Proving the ground-state spin of a seven-site cluster with 12 bonds as the repulsion varies

The seven sites have one orbital each, and the 12 bonds are 1–2–3–4–5–6, 1–3, 1–4, 1–5, 1–7, 2–5, 3–6 and 4–7. The Hamiltonian is H = −t Σ hᵢⱼ + U Σ nᵢ↑nᵢ↓, where hᵢⱼ = Σσ (c†ᵢσ cⱼσ + h.c.) hops along a bond. Here t = −1, so energies are in units of |t|.

E(S) is the finite model's lowest energy with four electrons and total spin S. Which spin is lowest at each point of 2 ≤ U ≤ 6?

Lower bounds are rounded down, intervals where the spin is proved are rounded inwards, and those that contain a crossing outwards. Percentages come from the printed intervals.

The one-electron levels are −2.589, −1.479, −0.759, 0, 0.198, 0.941 and 3.689, so four free electrons close a shell below a gap of 0.720. Values on a grid prove nothing in between, but each E is a minimum of functions linear in U, and so is concave. It therefore lies above the chord through any two lower bounds, between their points, and below the straight line ⟨H(U)⟩ of any one trial state, whose slope is that state's number of doubly occupied sites. The lower bounds below come from verified Cholesky factorizations (the numbers of multiplets are 196 for S = 0 and 210 for S = 1; 0.1 s in all), and the lines from the lowest state at each point, rounded upwards.

U | E(0) ≥ | line above E(0) | E(1) ≥ | line above E(1) | other spins ≥
2 | −7.0262 | −7.8294 + 0.4017U | −6.8462 | −7.2757 + 0.2149U | −4.8278
3 | −6.6853 | −7.5443 + 0.2864U | −6.6577 | −7.1519 + 0.1648U | −4.8278
3.3 | −6.6036 | −7.4579 + 0.259U | −6.6101 | −7.1135 + 0.1526U | −4.8278
4 | −6.4417 | −7.2657 + 0.2061U | −6.5122 | −7.025 + 0.1283U | −4.8278
6 | −6.1315 | −6.8279 + 0.1161U | −6.3068 | −6.7974 + 0.0818U | −4.8278

The lines above E(1) from U = 4 and 6 meet at U ≈ 4.895, at a height of −6.3970. The nearest rival chord, under E(0), is at −6.3029 there and clears both ends too, so S = 1 on that whole interval. Between U = 3 and 3.3, the chord under E(1) minus the line −7.5443 + 0.2864U above E(0) goes from 0.0274 to −0.01092, which gives S = 0 from 3 up to 3.214. Between U = 3.3 and 3, the chord under E(0) minus the line −7.1135 + 0.1526U above E(1) goes from 0.00632 to −0.0296, which gives S = 1 from 3.3 down to 3.248. The points were chosen one at a time, each near the middle of a long stretch that was still open. Using every interval's chords and the lines from its two ends, they decide this much:

point added | proved | share of the range left open
2 and 6 | S = 0 on (2, 2.67); S = 1 on (4.77, 6) | 53%
4 | S = 0 on (2, 2.76); S = 1 on (3.58, 6) | 21%
3 | S = 0 on (2, 3.19); S = 1 on (3.36, 6) | 4.3%
3.3 | S = 0 on (2, 3.231); S = 1 on (3.248, 6) | 0.43%

The singlet and the triplet cross somewhere in 3.231 ≤ U ≤ 3.248. At U = 3.3 their lines' slopes are 0.259 and 0.1526, so raising U favours the triplet.